An organic radical with 11 nuclei, in a field

An electron spin 1/2 has H = 200 Sᶻ + Σ A S·I (model values, MHz) with 2 × ¹⁴N (I = 1, A = 50), 1 × ¹³C (I = 1/2, A = 40), 4 × ²H (I = 1, A = 10), 2 × ¹H (I = 1/2, A = −4) and 2 × ¹H (I = 1/2, A = −60). Bound the lowest energy E at M = Sᶻ + Σ Iᶻ = −5, 0 and 5.

Bounds are rounded outwards (lower ones down, upper ones up), and the pieces' minima and the coefficients in Hψ/ψ are rounded down. Gains and percentages come from the printed bounds.

A star of bonds has no sign problem, so by Perron–Frobenius each group's total spin K is maximal in the lowest state, K = (2, 1/2, 4, 1, 1). Give each a piece A S·K + βSᶻ − μm, with m = Sᶻ + Kᶻ. These sum to H − μM if Σβ = 200 + 4μ, and then E ≥ μM + the sum of their minima. Their lower Breit–Rabi levels are −A/4 − μm − ½√(A²(K+½)² + 2Aβm + β²), or AK/2 ± β/2 − μm in the stretched states m = ±(K+½). With μ = 0, β = (110, 73, 17, 0, 0) gives E ≥ −117.649 − 51.621 − 32.098 − 2.000 − 30.000 = −233.368 at every M.

Barta's bound is E ≥ min Hψ/ψ for any ψ > 0, with the off-diagonal elements made negative. View a group as 2K qubits with n up, and take ψ = Π zⁿ. To the diagonal energy, flip-flops add −Σ|A|z(2K − n)/2 with the electron up, and −Σ|A|n/(2z) with it down.

M = −5. The basis state Sᶻ = −1/2, Kᶻ = (2, −1/2, −4, −1, −1) gives E ≤ −(200 + 50×2 − 40×1/2 − 10×4 + 4×1 + 60×1)/2 = −152. With μ = −17 the minima are:
  A = 50, β = 114.9, at m = 1/2: −12.5 + 8.5 − ½√(125² + 5745 + 114.9²) ≥ −96.968
  A = 40, β = 36.7, at m = 0: −10 − ½√(40² + 36.7²) ≥ −37.143
  A = 10, β = 39.7, at m = −9/2 (stretched): 20 − 19.85 − 76.5 ≥ −76.350
  A = −4, β = −20.6, at m = −1/2: 1 − 8.5 − ½√(6² − 82.4 + 20.6²) ≥ −17.221
  A = −60, β = −38.7, at m = −3/2 (stretched): −30 + 19.35 − 25.5 ≥ −36.150
So E ≥ −96.968 − 37.143 − 76.350 − 17.221 − 36.150 + 85 = −178.832. With z = (1.7, 1, 0.15, 0.048, 0.94), Hψ/ψ is at least:
  electron up, Σn = 3: −200.592 + 67.5n₁ + 40n₂ + 5.75n₃ − 1.904n₄ − 1.8n₅, least at (0, 0, 0, 2, 1): −206.2
  electron down, Σn = 4: −52 − 39.706n₁ − 40n₂ − 38.334n₃ − 39.667n₄ − 1.915n₅, least at (3, 1, 0, 0, 0): −211.118
So E ≥ −211.118 by Barta. Diagonalizing 73 states certifies [−167.543, −167.542], with ⟨Kᶻ⟩ ≈ (1.21, 0.09, −3.93, −1.00, −0.94).

M = 0. The basis state Sᶻ = −1/2, Kᶻ = (2, 1/2, 0, −1, −1) gives E ≤ −(200 + 50×2 + 40×1/2 + 4×1 + 60×1)/2 = −192. With μ = −4.2 the minima are:
  A = 50, β = 73.1, at m = 3/2: −12.5 + 6.3 − ½√(125² + 10965 + 73.1²) ≥ −95.550
  A = 40, β = 59.2, at m = 0: −10 − ½√(40² + 59.2²) ≥ −45.724
  A = 10, β = 69.4, at m = 1/2: −2.5 + 2.1 − ½√(45² + 694 + 69.4²) ≥ −43.804
  A = −4, β = −6.9, at m = −3/2 (stretched): −2 + 3.45 − 6.3 ≥ −4.850
  A = −60, β = −11.6, at m = −1/2: 15 − 2.1 − ½√(90² − 696 + 11.6²) ≥ −30.513
So E ≥ −95.550 − 45.724 − 43.804 − 4.850 − 30.513 = −220.441. With z = (1.9, 1.9, 1.9, 1, 1), Hψ/ψ is at least:
  electron up, Σn = 8: −316 + 72.5n₁ + 58n₂ + 14.5n₃, least at (0, 0, 4, 2, 2): −258
  electron down, Σn = 9: −52 − 38.158n₁ − 30.527n₂ − 7.632n₃, least at (4, 1, 4, 0, 0): −265.687
So E ≥ −265.687 by Barta. Diagonalizing 178 states certifies [−203.312, −203.311], with ⟨Kᶻ⟩ ≈ (1.89, 0.47, 0.06, −1.00, −0.96).

M = 5. The basis state Sᶻ = −1/2, Kᶻ = (2, 1/2, 4, 0, −1) gives E ≤ −(200 + 50×2 + 40×1/2 + 10×4 + 60×1)/2 = −210. With μ = 1.7 the minima are:
  A = 50, β = 104.6, at m = 3/2: −12.5 − 2.55 − ½√(125² + 15690 + 104.6²) ≥ −117.832
  A = 40, β = 71.8, at m = 0: −10 − ½√(40² + 71.8²) ≥ −51.096
  A = 10, β = 15.8, at m = 7/2: −2.5 − 5.95 − ½√(45² + 1106 + 15.8²) ≥ −37.522
  A = −4, β = 9.3, at m = −1/2: 1 + 0.85 − ½√(6² + 37.2 + 9.3²) ≥ −4.469
  A = −60, β = 5.3, at m = −1/2: 15 + 0.85 − ½√(90² + 318 + 5.3²) ≥ −30.102
So E ≥ −117.832 − 51.096 − 37.522 − 4.469 − 30.102 + 8.5 = −232.521. With z = (3, 4, 19, 51, 1.1), Hψ/ψ is at least:
  electron up, Σn = 13: −1358 + 100n₁ + 100n₂ + 100n₃ + 100n₄ + 3n₅, least at (4, 1, 6, 0, 2): −252
  electron down, Σn = 14: −52 − 33.334n₁ − 25n₂ − 5.264n₃ + 1.96n₄ + 2.727n₅, least at (4, 1, 8, 1, 0): −250.488
So E ≥ −252 by Barta. Diagonalizing 73 states certifies [−218.5108, −218.5107], with ⟨Kᶻ⟩ ≈ (1.97, 0.49, 3.99, 0.001, −0.98).

Each bound's distance from the upper end of E's enclosure, relative to that end's gain below the basis state. The last two bounds optimize a log ψ that is quadratic in the n's:
M | gain | pieces | Barta | quadratic, lower | quadratic, upper
−5 | 15.542 | 73% | 280% | −167.81 (1.7%) | −167.530 (0.077%)
0 | 11.311 | 151% | 551% | −206.72 (30%) | −203.237 (0.65%)
5 | 8.5107 | 165% | 393% | −218.92 (4.8%) | −218.5089 (0.021%)